Cutting a C₁₀H₁₀ non-Kekulé diradical with one heptagon into fragments: lower bounds in the Hubbard model

The molecule is C₁₀H₁₀, with the SMILES [CH2]C1=CC=CC(=C)C=C1[CH2]. Its 10 carbons, numbered in that order, have one π orbital each, and the 10 bonds are 1–2–…–7, 8–9–10, 2–9 and 6–8. The Hamiltonian is H = −t Σ hᵢⱼ + U Σ nᵢ↑nᵢ↓, where hᵢⱼ = Σσ (c†ᵢσ cⱼσ + h.c.) hops along a bond. Here t = 1 and U = 4, so energies are in units of t.

We bound E₀, the lowest energy of this finite lattice model with 10 π electrons, using interacting pieces of at most seven atoms.

Bounds are rounded outwards (lower ones down, upper ones up), unless marked “about”. Gaps and percentages come from the printed numbers.

From above, the best determinant found, with Sᶻ = 1, gives −4.322 and a Lanczos vector of spin 1 over 63,504 determinants gives E₀ ≤ −5.432, with a hopping energy of −9.15. For a lower bound, put xᵢ = nᵢ − 1 and qᵢ = xᵢ²/2. Since Σxᵢ = 0, the on-site terms equal 4Σqᵢ, and any multiple μΣxᵢ can be subtracted. If H is cut into pieces, E₀ is at least the sum of their lowest eigenvalues, each taken over all electron numbers N and spins S (Anderson's bound).

Start with the heptagons with linking pieces. A linking piece is a bond that those rings miss, with its neighbours if that makes at most six. Each term is shared equally among those of the four pieces that contain it. Here μ = 0.

piece | how many | N, S | energy ≥
−h₁₂ − (1/2)h₂₃ − (1/3)h₂₉ + 4q₁ + (4/3)(q₂ + q₉) + 2q₃ | 1 | 4, 1 | −1.2792
−(1/2)(h₂₃ + h₅₆ + h₆₈ + h₈₉) − (1/3)h₂₉ − (h₃₄ + h₄₅) + (4/3)(q₂ + q₈ + q₉) + 2(q₃ + q₅ + q₆) + 4q₄ | 1 | 7, 1/2 | −2.8674
−(1/3)h₂₉ − (1/2)h₈₉ − h₉,₁₀ + (4/3)(q₂ + q₈ + q₉) + 4q₁₀ | 1 | 4, 1 | −1.3063
−(1/2)(h₅₆ + h₆₈) − h₆₇ + 2(q₅ + q₆) + 4q₇ + (4/3)q₈ | 1 | 4, 1 | −1.2869

So E₀ ≥ −1.2792 − 2.8674 − 1.3063 − 1.2869 = −6.7398. The pieces' ground states disagree: ⟨h₈₉⟩ is 0.76 in {2, 8, 9, 10} but 1.38 in {2, 3, 4, 5, 6, 8, 9} (the trial state has 0.85), and ⟨q₉⟩ is 0.020 in {1, 2, 3, 9} but 0.143 in {2, 8, 9, 10} (the trial state has 0.118). Moving a little of a term to the piece where it contributes the higher energy raises the sum.

The next table tunes the shares, then adds a free-electron piece that spans the whole graph (its minimum is −Σ|one-electron levels|), and then lets overlapping pieces trade terms Sᵢ·Sⱼ, xᵢxⱼ and longer hops that cancel in the sum. Each entry has its own tuned μ. A piece that lies inside a larger one is dropped.

pieces | how many | atoms in each | equal | tuned | free piece | trades | gap/hopping energy | seconds
bonds | 10 | 2 | −12.459 | −12.361 | −9.630 | −9.630 | 46% | 2.4
stars (an atom and its neighbours) | 7 | 3–4 | −7.397 | −6.355 | −6.355 | −6.270 | 9.2% | 3.4
connected triples | 13 | 3 | −8.256 | −7.486 | −7.441 | −7.375 | 21% | 5.1
heptagons with linking pieces | 4 | 4–7 | −6.740 | −5.936 | −5.936 | −5.816 | 4.2% | 100
connected sets of four | 17 | 4 | −8.121 | −6.217 | −6.217 | −6.015 | 6.4% | 14
bonds with all their neighbours | 7 | 4–6 | −7.124 | −6.005 | −6.005 | −5.816 | 4.2% | 18

For the heptagons with linking pieces, the three steps remove 61%, 0% and 9% of the equal shares' gap. Without the free piece, the tuned bonds do worse than simply dropping U, which gives about −11.80.

Here is a whole certificate on the heptagons with linking pieces, with the shares from the column “tuned” rounded. Here μ = 0.05. A piece's slack is its mean in the trial state less its bound.

piece | copies | N, S | energy ≥ | slack
−h₁₂ − 0.55h₂₃ − 0.4h₂₉ + 4q₁ + 3.8q₂ + 0.05q₃ − 0.05x₁ | 1 | 4, 1 | −1.178 | 0.071
−0.45(h₂₃ + h₆₈) − 0.2h₂₉ − (h₃₄ + h₄₅) − 0.5h₅₆ − 0.4h₈₉ + 0.25q₂ + 3.95q₃ + 4q₄ + 4.05q₅ + 0.4q₆ + 3.5q₈ + 0.3q₉ − 0.05(x₂ + x₃ + x₄ + x₅ + x₆ + x₈ + x₉) | 1 | 7, 1/2 | −2.277 | 0.273
−0.4h₂₉ − 0.6h₈₉ − h₉,₁₀ − 0.05q₂ + 0.35q₈ + 3.7q₉ + 4q₁₀ − 0.05x₁₀ | 1 | 4, 1 | −1.218 | 0.081
−0.5h₅₆ − h₆₇ − 0.55h₆₈ − 0.05q₅ + 3.6q₆ + 4q₇ + 0.15q₈ − 0.05x₇ | 1 | 4, 1 | −1.277 | 0.092

So E₀ ≥ −1.178 − 2.277 − 1.218 − 1.277 = −5.950. The slacks add up to 0.517, which is this certificate's gap up to rounding, and 53% of that lies in the piece on {2, 3, 4, 5, 6, 8, 9}. The best entry in the table of all the cuts gives −5.816 ≤ E₀ ≤ −5.432.